Is the CCSD density matrix that of any state? Chlorotrifluoromethane (CClF₃) with C–Cl at 2.1 Å, (8e, 8o)

The model geometry is C3v, with these bond lengths in Å: each C–F 1.32; C–Cl 1.77. Angle: F1–C–F2 108°. From there C–Cl is set to 2.1 Å, the pieces moving rigidly. H is the Coulomb Hamiltonian of 8 electrons in the 8 natural orbitals of a ¹A′ CASSCF/6-31G solution, with 21 inner orbitals (14 a′, 7 a″) kept full. This finite model is defined by its integrals in double precision, and its lower bounds say nothing about the continuum.

Orbitals (Cs labels; main atomic weights):
1 (a′): σ(C–F); F 2p 66%, C 2s 29%
2 (a′): σ(C–F1); F1 2p 48%, C 2p 26%
3 (a″): σ(C–F2, C–F3); F2/F3 2p 72%, C 2p 26%
4 (a′): σ(C–Cl); Cl 3p 57%, C 2p 29%
5 (a′): σ*(C–Cl); Cl 3p 40%, C 2p 27%, C 2s 21%
6 (a′): σ*(C–F); C 2s 30%, F 2p 28%, C 2p 24%, non-valence 10%
7 (a′): σ*(C–F1); C 2p 54%, F1 2p 15%, non-valence 13%
8 (a″): σ*(C–F2, C–F3); C 2p 54%, F2/F3 2p 24%, non-valence 13%

The determinant Φ with occupations |22220000⟩ lies at −795.4832 hartree. E is H's lowest singlet eigenvalue, in millihartree (mEh) from there, and −E will be called the correlation energy. Which positivity conditions do the CCSD moments break, and does that take the CCSD energy below E?

Energy bounds are rounded outwards (lower ones down, upper ones up), and the Hartree–Fock, MP2, CCSD and CCSD(T) energies towards E. The bounds' gaps, and the percentages that follow, come from the printed numbers.

⟨H⟩ is linear in the one- and two-electron density matrices (the moments), so its minimum under conditions that every state obeys is a lower bound, here certified in interval arithmetic. The minimizing moments are called the optimum. With annihilators a, occupations n = a†a and their total N, ⟨B†B⟩ ≥ 0 for any linear combination B of monomials aa (D), a†a† (Q) or a†a (G). For aaa (T1) or a†aa (T2), the three-electron terms cancel in ⟨B†B + BB†⟩ ≥ 0. The moments are spin-invariant, and obey the sum rules ⟨X(N − 8)⟩ = ⟨XS_z⟩ = 0 for X = 1 or a†a.

Full CI (924 ¹A′ functions) gives a state Ψ with the leading weights |22220000⟩ 0.923, |22202000⟩ 0.037, |11220110⟩ 0.0043, |12120101⟩ 0.0043, |20220020⟩ 0.0038, |22020002⟩ 0.0038. Ψ proves E ≤ −120.667 and is numerically exact, so a lower bound's gap to that is its own slack. MP2, CCSD (iterated from the CISD amplitudes) and CCSD(T) are floating-point values for the same H, on the restricted Hartree–Fock solution that Φ relaxes to. Its HOMO–LUMO gap is 0.65 hartree. In mEh from Φ, it lies at −0.510, MP2 at −86.602, CCSD at −119.653 and CCSD(T) at −120.472.

The CCSD moments are symmetrized matrix elements between its left (Λ) and right states. They obey the sum rules and give its energy, but since the two states differ, squares need not be positive. Like the optima, they are uncertified. In this selection, n with no arrow counts both spins, and S is an orbital's spin.
rounded mean of | Ψ | CCSD | DQG+T1+T2 | DQG
n₁ | 1.979 | 1.980 | 1.979 | 1.971
n₂, n₃ | 1.972 | 1.973 | 1.972 | 1.969
n₄ | 1.917 | 1.919 | 1.916 | 1.913
n₅ | 0.085 | 0.083 | 0.086 | 0.088
n₆ | 0.026 | 0.026 | 0.027 | 0.031
n₇, n₈ | 0.024 | 0.023 | 0.024 | 0.029
a†₅↑a†₅↓a₄↓a₄↑ | −0.191 | −0.189 | −0.191 | −0.197
a†₇↑a†₇↓a₂↓a₂↑ | −0.063 | −0.063 | −0.063 | −0.073
a†₆↑a†₆↓a₁↓a₁↑ | −0.043 | −0.043 | −0.044 | −0.069
S₆·S₇ | −0.005 | −0.005 | −0.005 | −0.002
S₁·S₂ | −0.005 | −0.005 | −0.005 | −0.002

An eigenvalue is the least value of a condition's mean square over B with coefficients of norm 1. For the CCSD moments:
condition | eigenvalue | its operator B
D | −0.00009 | 0.60 a₆↓a₅↑ − 0.60 a₆↑a₅↓ − 0.43 a₅↓a₅↑ − 0.27 a₆↓a₆↑ − 0.11 a₄↓a₄↑ + …
Q | −0.00007 | 0.68 a†₄↑a†₄↓ + 0.46 a†₁↑a†₄↓ − 0.46 a†₁↓a†₄↑ − 0.20 a†₁↑a†₁↓ − 0.15 a†₂↑a†₂↓ + …
G | −0.00013 | 0.39 a†₄↑a₅↑ + 0.39 a†₄↓a₅↓ + 0.32 a†₂↑a₇↑ + 0.32 a†₂↓a₇↓ − 0.32 a†₃↑a₈↑ + …
T1 | above −10⁻⁵ | –
T2 | −0.00013 | 0.48 n₅↓a₅↑ − 0.24 n₄↑a₅↑ + 0.21 n₇↓a₅↑ + 0.21 n₈↓a₅↑ + 0.20 n₆↓a₅↑ + …

CCSD violates D, for example on orbitals 1 [σ(C–F)], 4 [σ(C–Cl)], 5 [σ*(C–Cl)] and 6 [σ*(C–F)]. Take B₁ = a₄↑a₁↑ and B₂ = a₆↑a₅↑.
rounded mean of | Ψ | CCSD
B₁†B₁ = n₁↑n₄↑ | 0.948584 | 0.949399
B₂†B₂ = n₅↑n₆↑ | 0.000662 | 0.000078
B₁†B₂ = a†₁↑a†₄↑a₆↑a₅↑ | 0.009432 | 0.008950
In the last column the cross term's size exceeds the Cauchy–Schwarz limit √(0.949399×0.000078) = 0.008605. For B = B₁ − 91B₂, ⟨B†B⟩ = 0.949399 + 8281×0.000078 − 182×0.008950 = −0.033583, against 4.713982 in Ψ.

CCSD violates Q, for example on orbitals 2 [σ(C–F1)], 4 [σ(C–Cl)], 5 [σ*(C–Cl)] and 7 [σ*(C–F1)]. Take B₁ = a†₅↑a†₇↑ and B₂ = a†₂↑a†₄↑.
rounded mean of | Ψ | CCSD
B₁†B₁ = (1−n₅↑)(1−n₇↑) = 1 − n₅↑ − n₇↑ + n₅↑n₇↑ | 0.946177 | 0.947011
B₂†B₂ = (1−n₂↑)(1−n₄↑) = 1 − n₂↑ − n₄↑ + n₂↑n₄↑ | 0.000691 | 0.000111
B₁†B₂ = a₇↑a₅↑a†₂↑a†₄↑ = a†₂↑a†₄↑a₇↑a₅↑ | −0.011092 | −0.010573
In the last column the cross term's size exceeds the Cauchy–Schwarz limit √(0.947011×0.000111) = 0.010253. For B = B₁ + 78B₂, ⟨B†B⟩ = 0.947011 + 6084×0.000111 − 156×0.010573 = −0.027053, against 3.419869 in Ψ.

CCSD violates G, for example on orbitals 2 [σ(C–F1)], 4 [σ(C–Cl)], 5 [σ*(C–Cl)], 6 [σ*(C–F)] and 7 [σ*(C–F1)]. Take B₁ = a†₇↑a₄↓, B₂ = a†₂↑a₆↓ and B₃ = a†₂↑a₅↓.
rounded mean of | Ψ | CCSD
B₁†B₁ = n₄↓(1−n₇↑) = n₄↓ − n₄↓n₇↑ | 0.947686 | 0.948544
B₂†B₂ = (1−n₂↑)n₆↓ = n₆↓ − n₂↑n₆↓ | 0.004071 | 0.003866
B₃†B₃ = (1−n₂↑)n₅↓ = n₅↓ − n₂↑n₅↓ | 0.001802 | 0.001207
B₁†B₂ = a†₄↓a₇↑a†₂↑a₆↓ = a†₂↑a†₄↓a₇↑a₆↓ | 0.010327 | 0.010086
B₁†B₃ = a†₄↓a₇↑a†₂↑a₅↓ = a†₂↑a†₄↓a₇↑a₅↓ | −0.019043 | −0.018468
B₂†B₃ = (1 − n₂↑)a†₆↓a₅↓ | 0.001571 | 0.001603
For B = B₁ − 18B₂ + 38B₃, the last column gives ⟨B†B⟩ = 0.948544 + 324×0.003866 + 1444×0.001207 − 36×0.010086 − 76×0.018468 − 1368×0.001603 = −0.015532, against 0.900610 in Ψ.

The lower bounds L are:
conditions | L | gap over −E | seconds
DQ | −411.580 | 241% | 0.2
DQG | −138.030 | 14% | 0.4
DQG+T1 | −124.598 | 3.3% | 0.9
DQG+T1+T2 | −120.976 | 0.26% | 7.3
Each comes with an identity ⟨H⟩ − L = a sum of squares, which holds for any moments that obey the sum rules. Split by condition, the certificates found give, in mEh:
certificate | moments | D | Q | G | T1 | T2 | rounding | ⟨H⟩ − L
DQ | Ψ | 142.166 | 148.745 | – | – | – | 0.002 | 290.913
DQ | CCSD | 142.843 | 149.083 | – | – | – | 0.001 | 291.927
DQG | Ψ | 4.000 | 2.592 | 10.770 | – | – | 0.001 | 17.363
DQG | CCSD | 4.020 | 2.544 | 11.813 | – | – | 0.000 | 18.377
DQG+T1 | Ψ | 0.137 | 0.084 | 1.268 | 2.442 | – | 0.000 | 3.931
DQG+T1 | CCSD | 0.140 | 0.090 | 2.193 | 2.522 | – | 0.000 | 4.945
DQG+T1+T2 | Ψ | 0.010 | 0.006 | 0.093 | 0.003 | 0.196 | 0.001 | 0.309
DQG+T1+T2 | CCSD | 0.023 | 0.020 | 0.337 | 0.005 | 0.938 | 0.000 | 1.323

CCSD is at least 1.014 mEh above E (about 0.84% of −E), although no state has its moments. CCSD(T) is at least 0.195 mEh above E (about 0.16% of −E). MP2 is at least 34.065 mEh above E (about 28% of −E).